Three-index conditions on a few orbitals: plumbane (PbH₄), (8e, 8o)

The model geometry is Td, with these bond lengths in Å: each Pb–H 1.76. H is the Coulomb Hamiltonian of 8 electrons in the 8 natural orbitals of a ¹A₁ CASSCF/def2-SVP (core potential on Pb) solution, with 9 inner orbitals (4 a₁, 1 a₂, 2 b₁, 2 b₂) kept full. This finite model is defined by its integrals in double precision, and its lower bounds say nothing about the continuum.

Orbitals (C2v labels; main atomic weights):
1 (a₁): σ(Pb–H); Pb 6s 61%, H 1s 37%
2 (a₁): σ(Pb–H); H 1s 58%, Pb 6p 40%
3 (b₁): σ(Pb–H1, Pb–H2); H1/H2 1s 58%, Pb 6p 40%
4 (b₂): σ(Pb–H3, Pb–H4); H3/H4 1s 58%, Pb 6p 40%
5 (a₁): σ*(Pb–H); H 1s 59%, Pb 6s 38%
6 (a₁): σ*(Pb–H); Pb 6p 55%, H 1s 40%
7 (b₁): σ*(Pb–H1, Pb–H2); Pb 6p 55%, H1/H2 1s 40%
8 (b₂): σ*(Pb–H3, Pb–H4); Pb 6p 55%, H3/H4 1s 40%

The determinant Φ with occupations |22220000⟩ lies at −194.0643 hartree. E is H's lowest singlet eigenvalue, in millihartree (mEh) from there, and −E will be called the correlation energy. On which orbitals must T1 and T2′ be imposed to mend the DQG lower bound?

Energy bounds are rounded outwards (lower ones down, upper ones up). The gaps and percentages that follow come from the printed numbers.

⟨H⟩ is linear in the one- and two-electron density matrices (the moments), so its minimum under conditions that every state obeys is a lower bound, here certified in interval arithmetic. The minimizing moments are called the optimum. With annihilators a, occupations n = a†a and their total N, ⟨B†B⟩ ≥ 0 for any linear combination B of monomials aa (D), a†a† (Q) or a†a (G). For aaa (T1) or a†aa (T2), the three-electron terms cancel in ⟨B†B + BB†⟩ ≥ 0. T2′ is ⟨B†B + CC†⟩ ≥ 0, where C is of type a†aa and B adds single annihilators to it. The moments are spin-invariant, and obey the sum rules ⟨X(N − 8)⟩ = ⟨XS_z⟩ = 0 for X = 1 or a†a.

Full CI (492 ¹A₁ functions) gives a state Ψ with the leading weights |22220000⟩ 0.937, |21121010⟩ 0.0064, |21211001⟩ 0.0064, |22202000⟩ 0.0038, |22022000⟩ 0.0038, |20222000⟩ 0.0038 and occupations 1.986, 1.962, 1.962, 1.962, 0.054, 0.025, 0.025, 0.025. Ψ proves E ≤ −68.1376 and is numerically exact, so a lower bound's gap to that is its own slack. DQG gives E ≥ −76.72 in 0.3 s, a gap of 8.5824 mEh, or 13% of the correlation energy.

Restricted to k orbitals, T1 and T2′ are matrices with one row for each operator, or k(2k² − k + 1) spin-adapted rows. The DQG optimum, with (uncertified) occupations 1.973, 1.962, 1.962, 1.962, 0.052, 0.030, 0.030, 0.030, violates them by over 10⁻⁵ on 6 of the 28 pairs, 40 of the 56 triples and 69 of the 70 quadruples of orbitals. An eigenvalue is the least value of a condition's mean square over B with coefficients of norm 1. Each line below adds the conditions on one of the most violated sets to DQG, or on all sets of a size at once, as separate matrices.
orbitals | rows | lowest eigenvalue | E ≥ | DQG gap closed
{1,5} | 14 | −0.00065 | −76.72 | 0%
{2,3} | 14 | −0.00021 | −76.72 | 0%
{1,2,5} | 48 | −0.0035 | −76.69 | 0.3%
{1,2,3} | 48 | −0.0030 | −76.64 | 0.9%
{1,2,4} | 48 | −0.0030 | −76.64 | 0.9%
{1,2,5,6} | 116 | −0.0095 | −76.15 | 6.6%
{1,3,5,7} | 116 | −0.0094 | −76.20 | 6.1%
{1,4,5,8} | 116 | −0.0094 | −76.20 | 6.1%
{1,2,3,5} | 116 | −0.0050 | −76.30 | 4.9%
all pairs | 392 | – | −76.72 | 0%
all triples | 2688 | – | −76.43 | 3.4%
all quadruples | 8120 | – | −74.77 | 23%

Now grow the best of those quadruples, 1, 2 [σ(Pb–H)] and 5, 6 [σ*(Pb–H)], by adding each time the orbital that exposes the lowest eigenvalue. The DQG optimum violates T1 on the set. Take B₁ = a₆↑a₅↓a₅↑, B₂ = a₆↑a₁↓a₁↑ and B₃ = a₆↑a₂↓a₂↑ (braces are anticommutators).
rounded mean of | Ψ | DQG
{B₁†, B₁} = n₅↑n₅↓n₆↑ + (1−n₅↑)(1−n₅↓)(1−n₆↑) = 1 − n₅↑ − n₅↓ − n₆↑ + n₅↑n₅↓ + n₅↑n₆↑ + n₅↓n₆↑ | 0.9513 | 0.9623
{B₂†, B₂} = n₁↑n₁↓n₆↑ + (1−n₁↑)(1−n₁↓)(1−n₆↑) | 0.0113 | 0.0078
{B₃†, B₃} = n₂↑n₂↓n₆↑ + (1−n₂↑)(1−n₂↓)(1−n₆↑) | 0.0111 | 0.0053
{B₁†, B₂} = [n₆↑ + (1−n₆↑)]a†₅↑a†₅↓a₁↓a₁↑ = a†₅↑a†₅↓a₁↓a₁↑ | −0.0268 | 0.0024
{B₁†, B₃} = [n₆↑ + (1−n₆↑)]a†₅↑a†₅↓a₂↓a₂↑ = a†₅↑a†₅↓a₂↓a₂↑ | −0.0611 | −0.0716
{B₂†, B₃} = [n₆↑ + (1−n₆↑)]a†₁↑a†₁↓a₂↓a₂↑ = a†₁↑a†₁↓a₂↓a₂↑ | 0.0033 | 0.0038
For B = B₁ − 4B₂ + 10B₃, the last column gives ⟨B†B + BB†⟩ = 0.9623 + 16×0.0078 + 100×0.0053 − 8×0.0024 − 20×0.0716 − 80×0.0038 = −0.1381, against 0.9705 in Ψ.
The DQG optimum violates T2′ on the set. Take B₁ = a†₆↓a₂↑a₁↑ and B₂ = a†₁↓a₅↑a₁↑.
rounded mean of | Ψ | DQG
{B₁†, B₁} = n₁↑n₂↑(1−n₆↓) + (1−n₁↑)(1−n₂↑)n₆↓ = n₆↓ + n₁↑n₂↑ − n₁↑n₆↓ − n₂↑n₆↓ | 0.9673 | 0.9814
{B₂†, B₂} = n₁↑(1−n₁↓)n₅↑ + (1−n₁↑)n₁↓(1−n₅↑) | 0.0048 | −0.0004
{B₁†, B₂} = [n₁↑ + (1−n₁↑)]a†₁↓a†₂↑a₆↓a₅↑ = a†₁↓a†₂↑a₆↓a₅↑ | 0.0258 | 0.0366
The last column's −0.0004 for B₂ is already impossible, and the cross term makes it worse. For B = B₁ − 16B₂, ⟨B†B + BB†⟩ = 0.9814 − 256×0.0004 − 32×0.0366 = −0.2922, against 1.3705 in Ψ. With 116 rows on {1,2,5,6} (0.3 s), E ≥ −76.15: 6.6% of the DQG gap is closed.

Adding orbital 3, 4, 7 or 8 would expose an eigenvalue of −0.0047, −0.0047, −0.0035 or −0.0035, so 3 [σ(Pb–H1, Pb–H2)] is next. The previous optimum violates T1 on the enlarged set. Take B₁ = a₅↑a₃↑a₁↑, B₂ = a₅↑a₃↑a₂↑, B₃ = a₆↑a₃↑a₁↑ and B₄ = a₆↑a₃↑a₂↑.
rounded mean of | Ψ | optimum
{B₁†, B₁} = n₁↑n₃↑n₅↑ + (1−n₁↑)(1−n₃↑)(1−n₅↑) = 1 − n₁↑ − n₃↑ − n₅↑ + n₁↑n₃↑ + n₁↑n₅↑ + n₃↑n₅↑ | 0.01553 | 0.01561
{B₂†, B₂} = n₂↑n₃↑n₅↑ + (1−n₂↑)(1−n₃↑)(1−n₅↑) | 0.01115 | 0.01090
{B₃†, B₃} = n₁↑n₃↑n₆↑ + (1−n₁↑)(1−n₃↑)(1−n₆↑) | 0.00732 | 0.00906
{B₄†, B₄} = n₂↑n₃↑n₆↑ + (1−n₂↑)(1−n₃↑)(1−n₆↑) | 0.00497 | 0.00475
{B₁†, B₂} = [n₃↑n₅↑ − (1−n₃↑)(1−n₅↑)]a†₁↑a₂↑ = −(1 − n₃↑ − n₅↑)a†₁↑a₂↑ | 0.00000 | −0.00103
{B₁†, B₃} = [n₁↑n₃↑ − (1−n₁↑)(1−n₃↑)]a†₅↑a₆↑ = −(1 − n₁↑ − n₃↑)a†₅↑a₆↑ | −0.00523 | −0.00497
{B₁†, B₄} = [n₃↑ + (1−n₃↑)]a†₁↑a†₅↑a₆↑a₂↑ = a†₁↑a†₅↑a₆↑a₂↑ | −0.00291 | −0.00353
{B₂†, B₃} = [n₃↑ + (1−n₃↑)]a†₂↑a†₅↑a₆↑a₁↑ = a†₂↑a†₅↑a₆↑a₁↑ | −0.00338 | −0.00395
{B₂†, B₄} = [n₂↑n₃↑ − (1−n₂↑)(1−n₃↑)]a†₅↑a₆↑ = −(1 − n₂↑ − n₃↑)a†₅↑a₆↑ | −0.00523 | −0.00497
{B₃†, B₄} = [n₃↑n₆↑ − (1−n₃↑)(1−n₆↑)]a†₁↑a₂↑ = −(1 − n₃↑ − n₆↑)a†₁↑a₂↑ | 0.00000 | −0.00103
For B = B₁ + B₂ + B₃ + 2B₄, the last column gives ⟨B†B + BB†⟩ = 0.01561 + 0.01090 + 0.00906 + 4×0.00475 − 2×0.00103 − 2×0.00497 − 4×0.00353 − 2×0.00395 − 4×0.00497 − 4×0.00103 = −0.00345, against 0.00410 in Ψ.
The previous optimum violates T2′ on the enlarged set. Take B₁ = a†₃↓a₃↑a₁↑ and B₂ = a†₁↓a₂↑a₁↑.
rounded mean of | Ψ | optimum
{B₁†, B₁} = n₁↑n₃↑(1−n₃↓) + (1−n₁↑)(1−n₃↑)n₃↓ = n₃↓ + n₁↑n₃↑ − n₁↑n₃↓ − n₃↑n₃↓ | 0.0053 | 0.0044
{B₂†, B₂} = n₁↑(1−n₁↓)n₂↑ + (1−n₁↑)n₁↓(1−n₂↑) | 0.0037 | 0.0010
{B₁†, B₂} = [n₁↑ + (1−n₁↑)]a†₁↓a†₃↑a₃↓a₂↑ = a†₁↓a†₃↑a₃↓a₂↑ | −0.0029 | −0.0025
In the last column the cross term's size exceeds the Cauchy–Schwarz limit √(0.0044×0.0010) = 0.0021. For B = B₁ + 2B₂, ⟨B†B + BB†⟩ = 0.0044 + 4×0.0010 − 4×0.0025 = −0.0016, against 0.0085 in Ψ. With 230 rows on {1,2,3,5,6} (0.5 s), E ≥ −75.49: 14% of the DQG gap is closed.

Adding orbital 4, 7 or 8 would expose an eigenvalue of −0.0035, −0.0066 or −0.0039, so 7 [σ*(Pb–H1, Pb–H2)] is next. The previous optimum violates T1 on the enlarged set. Take B₁ = a₇↑a₆↑a₃↑ and B₂ = a₇↑a₅↑a₃↑.
rounded mean of | Ψ | optimum
{B₁†, B₁} = n₃↑n₆↑n₇↑ + (1−n₃↑)(1−n₆↑)(1−n₇↑) = 1 − n₃↑ − n₆↑ − n₇↑ + n₃↑n₆↑ + n₃↑n₇↑ + n₆↑n₇↑ | 0.0078 | 0.0061
{B₂†, B₂} = n₃↑n₅↑n₇↑ + (1−n₃↑)(1−n₅↑)(1−n₇↑) | 0.0037 | 0.0019
{B₁†, B₂} = [n₃↑n₇↑ − (1−n₃↑)(1−n₇↑)]a†₆↑a₅↑ = −(1 − n₃↑ − n₇↑)a†₆↑a₅↑ | −0.0052 | −0.0053
In the last column the cross term's size exceeds the Cauchy–Schwarz limit √(0.0061×0.0019) = 0.0034. For B = B₁ + B₂, ⟨B†B + BB†⟩ = 0.0061 + 0.0019 − 2×0.0053 = −0.0026, against 0.0011 in Ψ.
The previous optimum violates T2′ on the enlarged set. Take B₁ = a†₇↓a₇↑a₆↑ and B₂ = a†₇↓a₇↑a₅↑.
rounded mean of | Ψ | optimum
{B₁†, B₁} = n₆↑n₇↑(1−n₇↓) + (1−n₆↑)(1−n₇↑)n₇↓ = n₇↓ + n₆↑n₇↑ − n₆↑n₇↓ − n₇↑n₇↓ | 0.0050 | 0.0037
{B₂†, B₂} = n₅↑n₇↑(1−n₇↓) + (1−n₅↑)(1−n₇↑)n₇↓ | 0.0023 | 0.0010
{B₁†, B₂} = [n₇↑(1−n₇↓) − (1−n₇↑)n₇↓]a†₆↑a₅↑ = (n₇↑ − n₇↓)a†₆↑a₅↑ | −0.0030 | −0.0026
In the last column the cross term's size exceeds the Cauchy–Schwarz limit √(0.0037×0.0010) = 0.0019. For B = B₁ + 2B₂, ⟨B†B + BB†⟩ = 0.0037 + 4×0.0010 − 4×0.0026 = −0.0027, against 0.0022 in Ψ. With 402 rows on {1,2,3,5,6,7} (0.9 s), E ≥ −71.74: 58% of the DQG gap is closed.

Adding orbital 4 or 8 would expose an eigenvalue of −0.0074 or −0.0070, so 4 [σ(Pb–H3, Pb–H4)] is next. With 644 rows on {1,2,3,4,5,6,7} (1.4 s), E ≥ −70.85: 68% of the DQG gap is closed.

Orbital 8 [σ*(Pb–H3, Pb–H4)] comes last. With 968 rows on {1,2,3,4,5,6,7,8} (2.6 s), E ≥ −68.2053: 99.2% of the DQG gap is closed, and 0.0677 mEh (0.099% of the correlation energy) is left.

Leaving one orbital out loses part of the full gain, from DQG to T1 and T2′ on all orbitals:
orbital | occupation in Ψ | E ≥ | share of the full gain lost
1 [σ(Pb–H)] | 1.986 | −72.37 | 49%
2 [σ(Pb–H)] | 1.962 | −72.58 | 51%
3 [σ(Pb–H1, Pb–H2)] | 1.962 | −70.79 | 30%
4 [σ(Pb–H3, Pb–H4)] | 1.962 | −70.79 | 30%
5 [σ*(Pb–H)] | 0.054 | −72.67 | 52%
6 [σ*(Pb–H)] | 0.025 | −72.52 | 51%
7 [σ*(Pb–H1, Pb–H2)] | 0.025 | −70.85 | 31%
8 [σ*(Pb–H3, Pb–H4)] | 0.025 | −70.85 | 31%

So 6 of the 8 orbitals, with 42% of the rows, bring 58% of what all 8 gain.